Ising model on the garnet lattice, with J₁, J₂ and Y

The infinite garnet lattice has sites (0,2,−3), (−1,0,−2), (3,0,−2), (0,−2,−1), (2,−3,0), (−2,−1,0), (2,1,0), (−2,3,0), (0,2,1), (−3,0,2), (1,0,2), (0,−2,3), repeated with periods (4,4,4), (4,−4,4) and (−4,4,4), with metric R² = x² + y² + z². Each site has a spin σ = ±1, and H = Σ J σᵢσⱼ + Σ Y σᵢσⱼσₖσₗ, counting each pair once, with couplings labelled by symmetry class. Y acts on every image of the tetrahedron (−2,−1,0), (2,1,0), (0,2,1), (1,0,2) (4 per site).

class | R² | example | pairs per site
1 | 6 | (2,1,0) to (0,2,1) | 2
2 | 14 | (−2,−1,0) to (0,2,1) | 4

Bound the ground-state energy per site, E₀, for (J₁, J₂, Y) = (4, 2, 1), (3, −1, 1) and (3, 1, −1).

With spatial averages C = ⟨σᵢσⱼ⟩ and U = ⟨σᵢσⱼσₖσₗ⟩, the energy per site is E = 2J₁C₁ + 4J₂C₂ + 4YU. An inequality that holds in every state of a small cluster can be averaged over all the cluster's symmetry images. That makes it a linear constraint on these moments in any configuration, periodic or not. Below, a, b, c, … are the values on a cluster's sites, in order, and brackets give the classes of their pairs. Each step adds a constraint that the last optimum violates, and minimizes E again. The steps were picked from a wider search, with the final certificate known.

For (4, 2, 1), E = 8C₁ + 8C₂ + 4U. Term by term, E ≥ −20 at the moments (C₁, C₂, U) = (−1, −1, −1).
On the triangle a (−2,−1,0), b (0,2,1), c (1,0,2) [bc in class 1; ab, ac in 2], ⟨(a+b+c)²⟩ = 3 + 2C₁ + 4C₂ ≥ 1, as the sum is odd, so L₁ = 1 + C₁ + 2C₂ ≥ 0. It was −2 at the last optimum; now linear programming gives E ≥ −12 at (−1, 0, −1).
On the equilateral triangle a (2,1,0), b (0,2,1), c (1,0,2) [all pairs in class 1], (a+b+c)² ≥ 1 gives L₂ = 1 + 3C₁ ≥ 0. It was −2; now E ≥ −28/3 at (−1/3, −1/3, −1).
On the tetrahedron a (−2,−1,0), b (2,1,0), c (0,2,1), d (1,0,2), add these lines, whose means follow the arrows:
  bd → C₁
  ac → C₂
  abcd → U
Over 2⁴ states the least sum is −1, so L₃ = 1 + C₁ + C₂ + U ≥ 0. It was −2/3; now E ≥ −20/3 at (−1/3, −1/3, −1/3).
The certificate is E + 20/3 = 2L₁ + (2/3)L₂ + 4L₃, in which no term is negative. From above, a search of periodic cells suggests σ = −1 only at (−1,0,−2), (3,0,−2), (−2,3,0), (2,5,0), (1,0,2), (5,0,2), with periods (4,4,4), (4,−4,4), (−4,4,4) (12-site cell). Per cell 16 of 24 and 32 of 48 pairs are antiparallel, which matches the optimum, so E₀ = −20/3.
Relative to the ordering energy (a uniformly random configuration’s energy minus this one’s), 20/3, the gap went 200%, 80%, 40%, 0, and dropping one constraint reopens it to 40% (L₁), 20% (L₂) or 40% (L₃). For general couplings the multipliers are 2J₂ − 2Y on L₁, (2J₁ − 2J₂ − 2Y)/3 on L₂ and 4Y on L₃. Varying J₂ alone, the proof holds for 1 ≤ J₂ ≤ 3. Above 3 the structure is beaten by σ = −1 only at (3,0,−2), (2,1,0), (−2,3,0), (0,2,1), (1,0,2), (0,−2,3), with periods (4,4,4), (4,−4,4), (−4,4,4) (12-site cell), with moments (1, −1, −1).

For (3, −1, 1), E = 6C₁ − 4C₂ + 4U. With L₁ to L₃, E ≥ −10 at (−1/3, 1, −1).
On the sites of L₁, (b+c−a)² ≥ 1 gives L₄ = 1 + C₁ − 2C₂ ≥ 0. It was −4/3; now E ≥ −22/3 at (−1/3, 1/3, −1).
On a (−1,0,−2), b (−2,−1,0), c (2,1,0), d (0,2,1), e (1,0,2), add:
  ab → C₁
  acde + bcde → 2U
Over 2⁵ states the least sum is −1, so L₅ = 1 + C₁ + 2U ≥ 0. It was −4/3; now E ≥ −14/3 at (−1/3, 1/3, −1/3).
The certificate is E + 14/3 = (2/3)L₂ + 2L₄ + 2L₅. Take σ = −1 only at (−1,0,−2), (0,−2,−1), (2,1,0), (−2,3,0), (0,2,1), (5,0,2), with periods (4,4,4), (4,−4,4), (−4,4,4) (12-site cell). Per cell 16 of 24 and 16 of 48 pairs are antiparallel, which matches the optimum, so E₀ = −14/3.
Relative to the ordering energy, 14/3, the gap went 114%, 57%, 0, and dropping one constraint reopens it to 29% (L₂), 57% (L₄) or 57% (L₅). As C₂ = 1/3 + (1/6)L₂ − (1/2)L₄, any configuration within ε of E₀ has 1/3 − (1/4)ε ≤ C₂ ≤ 1/3 + (1/4)ε.

For (3, 1, −1), E = 6C₁ + 4C₂ − 4U. With L₁ to L₅, E ≥ −22/3 at (−1/3, −1/3, 1).
On the sites of L₅, add:
  ab → C₁
  −(acde + bcde) → −2U
Over 2⁵ states the least sum is −1, so L₆ = 1 + C₁ − 2U ≥ 0. It was −4/3; now E ≥ −14/3 at (−1/3, −1/3, 1/3).
The certificate is E + 14/3 = 2L₁ + (2/3)L₂ + 2L₆. Take σ = −1 only at (−1,0,−2), (−2,−1,0), (2,1,0), (−2,3,0), (2,5,0), (5,0,2), with periods (4,4,4), (4,−4,4), (−4,4,4) (12-site cell). Per cell 16 of 24 and 32 of 48 pairs are antiparallel, which matches the optimum, so E₀ = −14/3.
Relative to the ordering energy, 14/3, the gap went 57%, 0, and dropping one constraint reopens it to 57% (L₁), 29% (L₂) or 57% (L₆). For general couplings the multipliers are 2J₂ on L₁, (2J₁ − 2J₂ + 2Y)/3 on L₂ and −2Y on L₆. Varying Y alone, the proof holds for −2 ≤ Y ≤ 0. Above 0 the structure is beaten by σ = −1 only at (−1,0,−2), (3,0,−2), (−2,3,0), (2,5,0), (1,0,2), (5,0,2), with periods (4,4,4), (4,−4,4), (−4,4,4) (12-site cell), with moments (−1/3, −1/3, −1/3).

The searches whose results were kept took 0.06 s, with candidate clusters and inequalities already listed.